Ground-state energy of a 4:1:2 mixture of point ions with Z = 1, 8 and 12 in 3 dimensions

Classical point ions of the species P, Q and R, with charges Z = 1, 8 and 12, fill space in the proportions 4:1:2. The pair energy is Z_i Z_j/r. A rigid background of charge density −1 neutralizes them, so a formula unit takes the volume 36. Bound E₀, the infimum of the energy per formula unit P₄QR₂ over all periodic arrangements, with any cell.

Bounds are rounded outwards (lower ones down, upper ones up). Gaps and other differences come from the printed bounds.

Spread each charge over a ball of radius a. That can only lower the repulsions, and the smeared system's field energy is nonnegative. Undoing the self-energy and the change in the background's attraction leaves −3Z²/(5a) − 2πZa²/5 per particle (Onsager, Lieb and Narnhofer). With one radius for all, the best volume is ΣZ²/ΣZ = 356/36, so a = 1.332 and E₀ ≥ −240.63 (bounds use the unrounded a). It's better to let each cover just the background that it neutralizes, which gives −0.9Z²/a:
species | a | bound per particle | number
P | 0.62035 | −1.4508 | 4
Q | 1.2407 | −46.4254 | 1
R | 1.4202 | −91.2517 | 2
The sum is E₀ ≥ −234.732.

Neutral crystals can coexist as thick slabs, and their energies add. The table gives Ewald energies per particle. It has the pure crystals and the best compounds tried (overall or for this composition), whose free parameters are tuned within a range.
formula | structure type | if unmixed | change | value, at most
P | bcc | – | – | −1.44423
Q | bcc | – | – | −46.21538
R | bcc | – | – | −90.83892
PQ | rock salt | −23.82981 | −0.054 | −23.88391
PQ | NiAs (c/a = 1.63) | −23.82981 | −0.052 | −23.88212
PR | rock salt | −46.14158 | −0.14 | −46.27974
PR | NiAs (c/a = 1.63) | −46.14158 | −0.14 | −46.27907
P₂Q | AlB₂ (c/a = 0.98) | −16.36795 | −0.040 | −16.40793
P₆Q | CaB₆ | −7.84011 | −0.0090 | −7.84908
P₆R | CaB₆ | −14.21490 | −0.048 | −14.26289
The lowest combination with the right composition is PQ + (9/5) PR + (1/5) P₆R, with E ≤ −234.342. Here PQ is Fm-3m with a = 3.302, P at (0, 0, 0), Q at (1/2, 1/2, 1/2). Here PR is Fm-3m with a = 3.733, P at (0, 0, 0), R at (1/2, 1/2, 1/2). Here P₆R is Pm-3m with a = 2.621, R at (0, 0, 0), P at (0.201, 1/2, 1/2). This state is 0.390 above the better smearing bound. Overlaps account (from unrounded values) for 0.4% (P–P), 4.2% (P–Q), 4.0% (P–R), 1.5% (Q–Q) and 11.7% (R–R), and field energy for the rest.

More generally, replace each pair energy by a smooth h_ij(r) that is no larger. If the matrix of Fourier transforms ĥ_ij(k) is positive semidefinite, the sum of h over all pairs and self-pairs is a sum of squares over k, so keeping k = 0 alone gives E₀ ≥ [Σ n_i n_j ∫(h_ij − v_ij)/36 − Σ n_i h_ii(0)]/2, where n = 4, 1, 2 and v_ij is the true pair energy. A semidefinite program takes h_ij as a Gaussian-smoothed pair energy plus a polynomial in r² times a Gaussian, and interval arithmetic verifies it. Its dual is the relaxed optimum, a set of neighbour shells (uncertified, and counted only above 0.02 neighbours) that no crystal need have. The uniform balls aren't among these functions, which is why a low degree can do worse. The table has the nearest shell of the pairs with R. Gaps are relative to the size of the upper bound.
method | R around P | R around Q | R around R | lower bound | gap | seconds (per Gaussian width)
one radius | – | – | – | −240.63 | 2.7% | –
own radii | – | – | – | −234.732 | 0.17% | –
degree 3 | 1.97 at 1.96 | 2.17 at 2.59 | 18.4 at 2.78 | −235.83 | 0.63% | 0.5
degree 7 | 3.94 at 1.89 | – | 12.3 at 2.66 | −234.558 | 0.092% | 0.7
degree 15 | 4.46 at 1.89 | 5.78 at 2.48 | 9.05 at 2.66 | −234.482 | 0.060% | 1.4
degree 25 | 4.4 at 1.89 | 7.43 at 2.48 | 8.31 at 2.65 | −234.475 | 0.057% | 3.3
So −234.475 ≤ E₀ ≤ −234.342. For comparison, PQ has 12 P around P at 2.33, 6 Q around P at 1.65 and 12 Q around Q at 2.33; PR has 12 P around P at 2.64, 6 R around P at 1.87 and 12 R around R at 2.64; P₆R has 1 P around P at 1.05, 4 R around P at 1.93 and 6 R around R at 2.62.

Do the species mix? For one species with Z = 1 at density 1, the same method proves an energy ε of at least −1.44811 per particle. By scaling, a fully separated state, whatever its crystals, has E ≥ Σ n Z^(5/3) ε ≥ −234.298, and the pure crystals above give E ≤ −233.670. The combination above is lower, so mixing saves between 0.044 and 0.805 per formula unit.